The mean square radius and mean inverse radius of a valence electron in Hellmann's pseudopotential, for l = 3

One particle moves in the 3D continuum with H = −½∇² + V, where V = −1/r + exp(−r/2)/r. Its lowest state with angular momentum l = 3 is ψ, with energy E₀. Enclose the mean square radius ⟨r²⟩ and the mean inverse radius ⟨1/r⟩, using trial functions that are r³ exp(−κr) times a polynomial of n terms. Bounds are rounded outwards. Widths are taken from the printed bounds; other table entries, intermediate steps and diagnostics use unrounded values.

The bound τ is rounded up, except where it multiplies another number. The table's energies E are rounded up too.

The core term is positive, so V ≥ −1/r, and the second l = 3 level is at least that Coulomb problem's, β = −1/50.

Take the radial trial function φ = (1 + r/50)g, with g = r³ exp(−r/4). Averages over the density g²r² are [rᵏ exp(−μr)] = (1/20643840)(k + 8)!/(1/2 + μ)^(k + 9). Hφ = hg, with h = −2/(25r) − 21/800 − r/1600 + (1/r + 1/50) exp(−r/2). The squared norm is 1 + 18/25 + 18/125 = 233/125, while [(1 + r/50)h] = −1/200 − 557/20000 − 207/10000 − 9/2000 + 1/4096 + 1/12800 + 9/1280000 = −29553/512000 ≈ −0.0577207 and [h²] ≈ 0.00178972. So E ≈ −0.030966, which before rounding leaves the variance σ² ≈ 1.2523×10⁻⁶. By Temple and Eckart, φ's angle to ψ has tan θ ≤ τ = σ/(β − E) = 0.0011190/0.010966 ≈ 0.103.

A small angle alone does not bound an unbounded A. But expanding ⟨ψ|A|φ⟩ about either state shows that their means differ by at most τ(Δ + Δ_ψ), where Δ and Δ_ψ are the standard deviations of A in φ and ψ. For A = r², φ has ⟨A⟩ = 94104/233 ≈ 403.9 and ⟨A²⟩ = 55389312/233, so Δ = 273.1. The gap limits ψ's spread: Aψ's excited part has the energy ½⟨A′²⟩, so Δ_ψ² ≤ ⟨A′²⟩/(2(β − E)) = 182.4⟨r²⟩. The unknown X = ⟨r²⟩ then obeys X ≤ 431.8 + 1.378√X, so X ≤ 461.4. From below, A ≥ 0 is enough (Weinhold): ⟨A⟩ ≥ ⟨ψ|A|φ⟩²/403.9 ≥ (403.9 − 0.1020×273.1)²/(403.9(1 + τ²)) ≈ 346.4.

For A = 1/r, φ has ⟨A⟩ = 1097/18640 ≈ 0.05885 and ⟨A²⟩ = 1031/260960, so Δ = 0.02207. For l = 3, the kinetic energy T obeys T/2 − 1/r ≥ −1/16, so T ≤ 2(H + 1/16), and Hardy's 1/r² ≤ 8T/49 gives Δ_ψ² ≤ 0.01030 − ⟨A⟩² ≤ 0.08600², with the lower bound found next. So ⟨A⟩ ≤ 0.05885 + 0.1020×(0.02207 + 0.08600) ≈ 0.06988. From below, A ≥ 0 is enough (Weinhold): ⟨A⟩ ≥ ⟨ψ|A|φ⟩²/0.05885 ≥ (0.05885 − 0.1020×0.02207)²/(0.05885(1 + τ²)) ≈ 0.05387.

Each row takes the round κ with the least τ, in a range set by a numerical estimate of ⟨r⟩, with round coefficients up to n = 2 and Ritz vectors beyond, all evaluated in exact rationals. The times leave out the search:
n | κ | ms | E | σ | τ | ⟨r²⟩ in φ | in ψ | ⟨1/r⟩ in φ | in ψ
1 | 1/4 | 0.2 | −0.0310058 | 0.00141 | 0.128 | 360.0 | [295, 428] | 0.06250 | [0.0556, 0.0764]
2 | 1/4 | 0.8 | −0.0309660 | 0.00112 | 0.103 | 403.9 | [346, 462] | 0.05885 | [0.0538, 0.0699]
3 | 1/5 | 2 | −0.0310202 | 0.000858 | 0.0779 | 369.9 | [329, 411] | 0.06133 | [0.0574, 0.0697]
4 | 3/10 | 3 | −0.0310243 | 0.000265 | 0.0241 | 369.7 | [357, 383] | 0.06139 | [0.0602, 0.0639]
6 | 1/3 | 6 | −0.0310245 | 1.40×10⁻⁵ | 0.00128 | 369.6 | [368.9, 370.3] | 0.06139 | [0.06133, 0.06153]
8 | 1/3 | 7 | −0.0310245 | 8.48×10⁻⁶ | 0.000770 | 369.62 | [369.23, 370.01] | 0.06139 | [0.06135, 0.06148]
12 | 3/8 | 15 | −0.0310245 | 2.01×10⁻⁶ | 0.000183 | 369.62 | [369.52, 369.71] | 0.061395 | [0.061386, 0.061414]

The last intervals are 0.051% and 0.046% of their middles wide. Finite differences (uncertified) give ⟨r²⟩ = 369.6 and ⟨1/r⟩ = 0.06139, and the rest of the spectrum from −0.0199, so β keeps 99% of the gap. The worked φ's true tan θ is 0.067, against 0.11. For ⟨r²⟩, the true Δ_ψ is 250, against the last row's bound of 259.